Consistent marginals for the spin-1 XXZ ladder with unequal legs, and with single-ion anisotropy

Each cell n ∈ ℤ has spins aₙ and bₙ of length 1 (ħ = 1), and

H = Σₙ [aˣₙaˣₙ₊₁ + aʸₙaʸₙ₊₁ + 0.5 (aᶻₙaᶻₙ₊₁ + aˣₙbˣₙ + aʸₙbʸₙ) + 2 (bˣₙbˣₙ₊₁ + bʸₙbʸₙ₊₁) + bᶻₙbᶻₙ₊₁ + 0.25 aᶻₙbᶻₙ − (aᶻₙ)² − (bᶻₙ)²].

Bound the ground-state energy per cell, e, by requiring a cluster's density matrix to look translation invariant.

Gaps and percentages come from the printed, rounded numbers, unless stated otherwise.

On the consecutive sites b₁, a₂, b₂, a₃, b₃ (written b₁…b₃), sharing each term equally among its copies gives

K = aˣ₂aˣ₃ + aʸ₂aʸ₃ + (1/2) (aᶻ₂aᶻ₃ + bᶻ₁bᶻ₂ + bᶻ₂bᶻ₃) + bˣ₁bˣ₂ + bʸ₁bʸ₂ + bˣ₂bˣ₃ + bʸ₂bʸ₃ + (1/4) (aˣ₂bˣ₂ + aʸ₂bʸ₂ + aˣ₃bˣ₃ + aʸ₃bʸ₃) + (1/8) (aᶻ₂bᶻ₂ + aᶻ₃bᶻ₃) − (1/2) [(aᶻ₂)² + (aᶻ₃)²] − (1/3) [(bᶻ₁)² + (bᶻ₂)² + (bᶻ₃)²],

whose translates add up to H. The lowest sectors of K begin at −5.7377 for total Sᶻ = 0 (51 states), −5.687 for ±1 (45) and −4.866 for ±2 (30). So e ≥ −5.7377 (bounds are verified and rounded outwards). Averaged over translations, the true state has the same reduced density matrix (marginal) on b₁a₂b₂ and b₂a₃b₃, and minimizing ⟨K⟩ under that condition raises the bound to −5.6987. To see what matters, each row below requires one more operator to have the same mean on all its copies in the cluster. Each was picked for its gain and simplicity, from up to 13 tried at that step. Any last rows that gained almost nothing are left out.

operator | copies' means in the previous optimal density matrix | e ≥ | part of the full gain so far | lost if only this row is dropped (from unrounded values)
aˣₙbˣₙ + aʸₙbʸₙ | −0.57, −0.68 | −5.7153 | 57% | 33%
(bᶻₙ)² | 0.49, 0.58, 0.49 | −5.7033 | 88% | 17%
bᶻₙaᶻₙ₊₁ | 0.031, 0.073 | −5.7008 | 95% | 7%
(aᶻₙ)² | 0.696, 0.706 | −5.7000 | 97% | 3%
bˣₙaˣₙ₊₁(bᶻₙ₊₁)² + bʸₙaʸₙ₊₁(bᶻₙ₊₁)² | 0.269, 0.285 | −5.6995 | 98% | 1%

The multipliers of these conditions add terms that cancel between translates. Rounded, they give the certificate

K′ = aˣ₂aˣ₃ + aʸ₂aʸ₃ + 0.5 aᶻ₂aᶻ₃ + bˣ₁bˣ₂ + bʸ₁bʸ₂ + bˣ₂bˣ₃ + bʸ₂bʸ₃ + 0.5 bᶻ₁bᶻ₂ + 0.5 bᶻ₂bᶻ₃ + 0.5 (aˣ₂bˣ₂ + aʸ₂bʸ₂) + 0.125 aᶻ₂bᶻ₂ + 0.125 aᶻ₃bᶻ₃ − 0.7 (aᶻ₂)² − 0.3 (aᶻ₃)² − 0.4 (bᶻ₁)² − 0.15 (bᶻ₂)² − 0.45 (bᶻ₃)² − 0.15 bᶻ₁aᶻ₂ + 0.15 bᶻ₂aᶻ₃ − 0.05 [bˣ₁aˣ₂(bᶻ₂)² + bʸ₁aʸ₂(bᶻ₂)²] + 0.05 [bˣ₂aˣ₃(bᶻ₃)² + bʸ₂aʸ₃(bᶻ₃)²].

The lowest sectors of K′ begin at −5.699 for total Sᶻ = 0, −5.7017 for ±1 and −5.021 for ±2. So e ≥ −5.7017. The last row's −5.6995 uses the multipliers before rounding, and the full −5.6987 uses all the conditions, in separate certificates.

Matrix-product states of bond dimension χ give e ≤ −4.960 (χ = 2), −5.147 (χ = 4), −5.172 (χ = 8), −5.188 (χ = 16) and −5.191 (χ = 32). The best product state found has −4.578, so the correlation energy is about 0.613. The table's three lower bounds impose no condition, equal means for the terms of H, and equal marginals. The gap from the third to −5.191 is given relative to the correlation energy.

best cluster tried of each length | states | no condition | terms of H | marginals | gap | time
a₁…b₂ | 81 | −6.455 | −6.455 | −6.455 | 206% | 0.5 s
b₁…b₃ | 243 | −5.7377 | −5.702 | −5.6987 | 83% | 0.2 s
b₁…a₄ | 729 | −5.460 | −5.455 | −5.361 | 28% | 1 s

Hence −5.361 ≤ e ≤ −5.191. The lower bound comes from the marginals on b₁…a₄, by a separate certificate that is not printed. On b₁…a₄, operators outside H close 36% of the gap left at −5.455.

uncertified mean (a selection) | optimum on 5 spins | on 6 | trial state
aˣₙaˣₙ₊₁ + aʸₙaʸₙ₊₁ | −1.231 | −1.016 | −1.004
aᶻₙaᶻₙ₊₁ | −0.647 | −0.390 | −0.304
bˣₙbˣₙ₊₁ + bʸₙbʸₙ₊₁ | −1.107 | −1.083 | −1.047
bᶻₙbᶻₙ₊₁ | −0.346 | −0.329 | −0.280
aˣₙbˣₙ + aʸₙbʸₙ | −0.536 | −0.727 | −0.811
aᶻₙbᶻₙ | −0.098 | −0.131 | −0.104
(aᶻₙ)² | 0.699 | 0.659 | 0.637
(bᶻₙ)² | 0.593 | 0.599 | 0.592

The optimum has entropy 1.39 bits on b₁…b₃ but 3.10 on b₁a₂b₂, a drop that no translation-invariant state can have. On b₁…a₄ the drop is 0.54 bits.

With coefficient g on O = (aᶻₙ)² + (bᶻₙ)², equal marginals within b₁…a₄ and freshly optimized trial states with χ ≤ 16 give:

g | e ≥ | e ≤ | product state | gap | ⟨O⟩ at the optimum | in the trial state
−0.25 | −4.522 | −4.322 | −3.755 | 35% | 1.024 | 1.084
−0.5 | −4.783 | −4.599 | −4.019 | 32% | 1.058 | 1.130
−1 | −5.361 | −5.188 | −4.578 | 28% | 1.258 | 1.227
−1.5 | −6.035 | −5.829 | −5.175 | 31% | 1.437 | 1.344
−2 | −6.794 | −6.600 | −5.810 | 25% | 1.591 | 1.696